Three different atoms in a one-dimensional trap

Atoms A, B and C of masses 3, 6 and 4 move on a continuous line, each in a harmonic trap with ħ = ω = 1. Pairs repel by gδ(x − x′), with g(AB) = 0, g(AC) = 5 and g(BC) = 1. E is the second level of odd parity of the internal motion, without the centre of mass's ½.

Bounds are rounded outwards (lower ones down, upper ones up). Gaps come from the printed numbers.

In mass-scaled coordinates this is a plane oscillator, where a pair of reduced mass μ makes a δ line of strength γ = g√μ: 5√(12/7) = 6.5465 for AC and 1√(12/5) = 1.5492 for BC. Each ordering fills a wedge of angle φ, with cos²φ = 2 × (12/7)/3² = 8/21 (51.89°) for BAC, cos²φ = 2 × (12/5)/6² = 2/15 (68.58°) for ABC and cos²φ = (12/7) × (12/5)/4² = 9/35 (59.53°) for ACB. Free levels are 2, 2, 4, 4, 4, 4, 6, 6, …, and hard cores on all three pairs give 1 + 180°/59.53° in ACB, so 2 ≤ E ≤ 4.024.

In the free states with (1, 0) and (0, 1) quanta along and across AB, √π V = 6.5465 × [[8/21, 0.4856], [0.4856, 13/21]] + 1.5492 × [[2/15, −0.3399], [−0.3399, 13/15]] ≈ [[2.700, 2.652], [2.652, 5.395]], with eigenvalues 1.073 and 7.022, so first order estimates 2 + 7.022/√π = 5.962, beyond even the hard-core value.

Weinstein weakens each line by letting it act on only n Hermite modes. With G their free resolvent, each negative eigenvalue of 1/γ + G(ε) is a level lifted above ε. Take ε = 3.17 and the mode x exp(−x²/2), which leaves 1.67 for the motion across. On one line G = Γ(−0.585)/2Γ(−0.085) = 0.1469. Between lines whose directions differ by θ, √π G = Σⱼ C(2j, j) 4⁻ʲ cos²ʲ⁻¹θ (cos²θ − 2j sin²θ)/(2j + 2 − ε):
AC and BC, θ = 180° − 59.53°: −√(9/35) × [−1/1.17 − (43/70)/0.83 − (513/1960)/2.83 − (243/2800)/4.83 − 0.0264/6.83 + …], so the whole series gives G = 0.4893.
On AC and BC, 1/γ + G = [[0.1528 + 0.1469, 0.4893], [0.4893, 0.6455 + 0.1469]], with eigenvalues −0.0018 and 1.09. Of two free levels under 3.17, one can stay, so E ≥ 3.17. At 3.22, [[0.343, 0.493], [0.493, 0.836]] lifts zero of two, too few.

Rayleigh–Ritz with polynomials in each wedge's polar coordinates gives upper bounds. Gaps are relative to the shift from 2, about 1.23.
n | trial functions | lower | upper | gap | time
1 | 6 | 3.17 | 3.71 | 44% | 40 ms
2 | 18 | 3.229 | 3.241 | 0.98% | 40 ms
4 | 60 | 3.23335 | 3.23379 | 0.036% | 50 ms
8 | 126 | 3.233727 | 3.233784 | 0.0046% | 70 ms
16 | 270 | 3.2337751 | 3.2337835 | 0.00068% | 0.13 s
32 | 432 | 3.2337821 | 3.2337835 | 0.00011% | 0.30 s
So 3.2337821 ≤ E ≤ 3.2337835. Eight modes give 2.512 without AC (whose trial ⟨V⟩ is 0.165) and 2.839 without BC (whose trial ⟨V⟩ is 0.288).

The same methods enclose the other low levels of this symmetry.
level | free | bounds (lower at n = 8) | all cores hard
lowest | 2 | [2.289051, 2.289097] | 1 + 180°/68.58° ≈ 3.625 in ABC
third | 4 | [4.000246, 4.000247] | 1 + 180°/51.89° ≈ 4.469 in BAC
fourth | 4 | [4.25989, 4.26002] | 3 + 180°/68.58° ≈ 5.625 in ABC
fifth | 4 | [5.073660, 5.073667] | 3 + 180°/59.53° ≈ 6.024 in ACB
sixth | 4 | [5.15757, 5.15779] | 1 + 360°/68.58° ≈ 6.249 in ABC

Scaling all couplings:
g(AC), g(BC) | lower at n = 16 | upper
0.5, 0.1 | 2.3223097 | 2.3223100
2.5, 0.5 | 2.9185543 | 2.9185584
10, 2 | 3.526943 | 3.526956
50, 10 | 3.896893 | 3.896905